Building the Kantorovich potential of three electrons on 13 sites of a square lattice

A finite lattice model has three electrons, at most one per site. The sites are A (1,0), B (0,1), C (1,1), D (2,1), E (3,1), F (0,2), G (1,2), H (2,2), J (3,2), K (0,3), L (1,3), M (2,3), P (3,3):

    A
  B C D E
  F G H J
  K L M P

The Coulomb pair energy 100/r is rounded to w = 100, 71, 50, 45, 35, 33, 32, 28 at squared distances r² = 1, 2, 4, 5, 8, 9, 10, 13. The mean occupations are ρ = A 0.4, B 0.2, C 0.2, D 0.2, E 0.2, F 0.2, G 0.4, H 0.2, J 0.2, K 0.2, L 0.2, M 0.2, P 0.2. A plan is a mixture of configurations (lists of occupied sites) with these means, and V is the least mean repulsion of any plan. No quantum state with these occupations has less.

The pair energies are
   B   C   D   E   F   G   H   J   K   L   M   P
A 71 100  71  45  45  50  45  35  32  33  32  28
B    100  50  33 100  71  45  32  50  45  35  28
C        100  50  71 100  71  45  45  50  45  35
D            100  45  71 100  71  35  45  50  45
E                 32  45  71 100  28  35  45  50
F                    100  50  33 100  71  45  32
G                        100  50  71 100  71  45
H                            100  45  71 100  71
J                                 32  45  71 100
K                                    100  50  33
L                                        100  50
M                                            100

Given any potential u on the sites, call a configuration's repulsion minus its sum of u its net energy. If c is the lowest of the 286 net energies, averaging gives V ≥ c + Σ u_i ρ_i. Start from u = 0. The lowest configuration is AKP, so V ≥ c = 32 + 28 + 33 = 93.

If every lowest configuration has at most k electrons in a set S, but ρ(S) > k, raising u on S by δ gains δ(ρ(S) − k), until a fuller configuration ties. Each step scans many sets for an S with a large gain. It lists the configurations that are lowest, then one that ties with them soonest and its present net energy.
1. S = CDGHLM has ρ = 1.4 but gets none from AKP. ALP has 1 there, at 111, so δ = 18. Now u = (0, 0, 18, 18, 0, 0, 18, 18, 0, 0, 18, 18, 0), c = 93, V ≥ 118.2.
2. S = FGH has ρ = 0.8 but gets none from AKP, ALP. AFM has 1 there, at 122 − 18 = 104, so δ = 11. Now u = (0, 0, 18, 18, 0, 11, 29, 29, 0, 0, 18, 18, 0), c = 93, V ≥ 127.
3. S = BCFGHJ has ρ = 1.4 but gets at most 1 from AFM, AHK, AKP, ALP, DFM, DFP, EFM. AFH has 2 there, at 140 − 11 − 29 = 100, so δ = 7. Now u = (0, 7, 25, 18, 0, 18, 36, 36, 7, 0, 18, 18, 0), c = 86, V ≥ 129.8.
4. S = BCDGHJ has ρ = 1.4 but gets at most 1 from AFH, AFM, AHK, DFM, DFP, EFM. BJL has 2 there, at 122 − 7 − 7 − 18 = 90, so δ = 4. Now u = (0, 11, 29, 22, 0, 18, 40, 40, 11, 0, 18, 18, 0), c = 82, V ≥ 131.4.
5. S = CDEGH has ρ = 1.2 but gets at most 1 from AFH, AHK, BJL, CJK, CJL, DFM, DFP. CEL has 2 there, at 135 − 29 − 18 = 88, so δ = 6. Now u = (0, 11, 35, 28, 6, 18, 46, 46, 11, 0, 18, 18, 0), c = 76, V ≥ 132.6.
6. S = BDEGHJ has ρ = 1.4 but gets 1 from AFH, AHK, CEL, CJK, CJL, DFM, DFP. AGJ has 2 there, at 135 − 46 − 11 = 78, so δ = 2. Now u = (0, 13, 35, 30, 8, 18, 48, 48, 13, 0, 18, 18, 0), c = 74, V ≥ 133.4.
7. S = BCGHP has ρ = 1.2 but gets at most 1 from AFH, AGJ, AHK, BDM, BEL, BEM, CEL, CJK, CJL, DFM, DFP. AGP has 2 there, at 123 − 48 = 75, so δ = 1. Now u = (0, 14, 36, 30, 8, 18, 49, 49, 13, 0, 18, 18, 1), c = 73, V ≥ 133.6.
8. S = FGKLM has ρ = 1.2 but gets 1 from AFH, AGJ, AGP, AHK, BDM, BEL, BEM, CEL, CJK, CJL, DFP. DFM has 2 there, at 140 − 30 − 18 − 18 = 74, so δ = 1. Now u = (0, 14, 36, 30, 8, 19, 50, 49, 13, 1, 19, 19, 1), c = 72, V ≥ 133.8.

No set is short now, yet the lowest configurations still can't be mixed into ρ. Maximizing over all potentials at once, a linear program, gives u = (−2, 15, 37, 25, −2, 28, 68, 46, 1, 10, 32, 19, −11), c = 68 and V ≥ 134.4. Its lowest configurations do yield a plan, which attains that bound:
probability | configuration | repulsion | sum of u
0.2 | AGJ | 50 + 35 + 50 = 135 | 67
0.2 | AGP | 50 + 28 + 45 = 123 | 55
0.2 | BEL | 33 + 45 + 35 = 113 | 45
0.2 | CHK | 71 + 45 + 45 = 161 | 93
0.2 | DFM | 45 + 50 + 45 = 140 | 72
Hence V = 0.2·135 + 0.2·123 + 0.2·113 + 0.2·161 + 0.2·140 = 134.4, which is 113.72 below the mean field, Σ_{i<j} w_ij ρ_i ρ_j = 248.12. Relative to that 113.72, the gap was 36% initially, 6.5% after step 2, 2.6% after step 4, 0.88% after step 6 and 0.53% after step 8.

An error in the potential leaves the bound valid, at this price:
change | a lowest configuration | change in c | change in Σ u_i ρ_i | loss
u_A + 5 | AFH | −5 | 2 | 3
u_A − 5 | BDL | 0 | −2 | 2
u_C + 5 | CEL | −5 | 1 | 4
u_C − 5 | AFH | 0 | −1 | 1
u_F + 5 | AFH | −5 | 1 | 4
u_F − 5 | AGJ | 0 | −1 | 1
u_K + 5 | AHK | −5 | 1 | 4
u_K − 5 | AFH | 0 | −1 | 1